Closed-form bounds for a C₂₂H₁₆ hydrocarbon with four hexagons in the Hubbard model

The molecule is C₂₂H₁₆, with the SMILES C=CC=Cc1cccc2ccc3ccc4ccccc4c3c12. Its 22 carbons, numbered in that order, have one π orbital each, and the 25 bonds are 1–2–…–22, 5–22, 9–22, 12–21 and 15–20. The Hamiltonian is H = −t Σ hᵢⱼ + U Σ nᵢ↑nᵢ↓, where hᵢⱼ = Σσ (c†ᵢσ cⱼσ + h.c.) hops along a bond. Here t = 1 and U = 2.4, so energies are in units of t.

We bracket E₀, the lowest energy of this finite lattice model with 22 π electrons, from the bond graph and its spectrum. Working figures are rounded, while bounds come from interval arithmetic.

Bounds are rounded outwards (lower ones down, upper ones up), and working figures to the nearest. Gaps and percentages come from the printed bounds, and a percentage after “at least” is rounded down.

The graph is bipartite, with the 11 atoms 1, 3, 5, 7, 9, 11, 13, 15, 17, 19 and 21 on one sublattice and 11 on the other, so by Lieb's theorem the ground state has spin 0. Its adjacency matrix A has no zero eigenvalues, and the eigenvalues are ±x, where y = x² solves y¹¹ − 25y¹⁰ + 265y⁹ − … − 64 = 0. So x = 2.5304, 2.1856, 1.8544, 1.6707, 1.4142 (twice), 1.1504, 1.0736, 0.7286, 0.6518 and 0.3980. Dropping the repulsion gives E₀ ≥ −2Σx ≥ −30.144.

Langer and Mattis's bound splits H − 13.2 by spin, into two copies of Tσ + 0.6Σsᵢ(nᵢσ − ½), where Tσ is one spin's hopping and sᵢ = 2nᵢ,−σ − 1 = ±1 is conserved. With s the diagonal matrix of those signs, each is at least −½tr√(A² + 0.36 − 0.6(As + sA)). Changing sign on one sublattice reverses only the last term, so by concavity it can be dropped:
E₀ ≥ 13.2 − tr√(A² + 0.36) ≈ 13.2 − 2(2.6006 + 2.2665 + 1.9491 + 1.7752 + 2×1.5362 + 1.2975 + 1.2299 + 0.9439 + 0.8859 + 0.7200) = −20.2820, and the certified bound is E₀ ≥ −20.282.

Counting closed walks avoids the eigenvalues. From tr A² = 50, Jensen's inequality gives E₀ ≥ 13.2 − 22√(25/11 + 0.36) ≥ −22.497. The graph has 25 bonds, 35 two-bond paths, 51 three-bond paths, seven three-armed stars and four 6-cycles, so tr A⁴ = 2×25 + 4×35 = 190 and tr A⁶ = 2×25 + 12×35 + 6×51 + 12×7 + 12×4 = 908. The Gauss rule with these moments of y = x² has nodes at the roots of 140y² − 873y + 775, 1.072 and 5.164, with weights 15.544 and 6.456. It can only overestimate √(y + 0.36), whose fourth derivative is negative, so E₀ ≥ −20.575, which recovers 87% of the 2.215 that Jensen lost.

For upper bounds, let the two spins fill the negative levels of −A with opposite staggered potentials ±Δ. At Δ = 0.4, with ω = √(x² + Δ²), each eigenvalue ±x contributes −x²/ω to the hopping energy and Δ/ω to the total staggered moment.

x | eigenvalues | ω | x²/ω | Δ/ω
2.5304 | 2 | 2.562 | 2.499 | 0.156
2.1856 | 2 | 2.222 | 2.150 | 0.180
1.8544 | 2 | 1.897 | 1.813 | 0.211
1.6707 | 2 | 1.718 | 1.625 | 0.233
1.4142 | 4 | 1.470 | 1.361 | 0.272
1.1504 | 2 | 1.218 | 1.087 | 0.328
1.0736 | 2 | 1.146 | 1.006 | 0.349
0.7286 | 2 | 0.831 | 0.639 | 0.481
0.6518 | 2 | 0.765 | 0.555 | 0.523
0.3980 | 2 | 0.564 | 0.281 | 0.709

The hopping energy is −28.754, and the moment per atom is m = 0.3376. Each atom's double occupancy is (1 − mᵢ²)/4, and uneven moments only lower the total, so this spin-density wave's repulsion is at most 13.2(1 − m²) ≈ 11.696, and E₀ ≤ −17.057. A self-consistent unrestricted determinant reaches −17.120, with |n↑ − n↓| = 0.66 (1), 0.49 (4), 0.47 (3), 0.45 (2), 0.40 (8), 0.39 (6), 0.36 (10), 0.35 (11, 13, 14), 0.33 (7, 16), 0.32 (19), 0.30 (5), 0.29 (17, 18), 0.27 (21, 22), 0.25 (9), 0.24 (12), 0.23 (20) and 0.22 (15) on the atoms in brackets.

The free determinant Φ can also be mixed with Σ(nᵢ↑ − ½)(nᵢ↓ − ½)Φ. Φ's bond orders pᵢⱼ = (sign A)ᵢⱼ run from 0.457 on 4–5 to 0.872 on 1–2. Before rounding, they have Σp⁴ = 4.1197 over all pairs and Σp³ = 6.0413 over bonds. By Wick's theorem the new state has norm² v = (22 + 2×4.1197)/16 = 1.8900, and lies (30.1438 + 2×6.0413)/(4v) = 5.5855 above Φ. This two-state mixture has about −16.9438 + 2.79275 − √(2.79275² + 5.76v), and gives E₀ ≤ −18.473.

With the two-state mixture, −20.282 ≤ E₀ ≤ −18.473, a gap of 9.8% of that state's binding energy from separate atoms. A matrix-product state of bond dimension 200 reaches −19.096, so at least 34% of that gap is on the upper side. The ground state is also a trial state at any other U′, with energy E₀ + (U′ − 2.4)D, where D = Σ⟨nᵢ↑nᵢ↓⟩. Langer and Mattis's bound is −25.287 at U′ = 1 and −15.296 at U′ = 4.5, so (−15.296 + 19.096)/2.1 ≤ D ≤ (−19.096 + 25.287)/1.4. The mean double occupancy D/22 therefore lies between 0.082 and 0.202.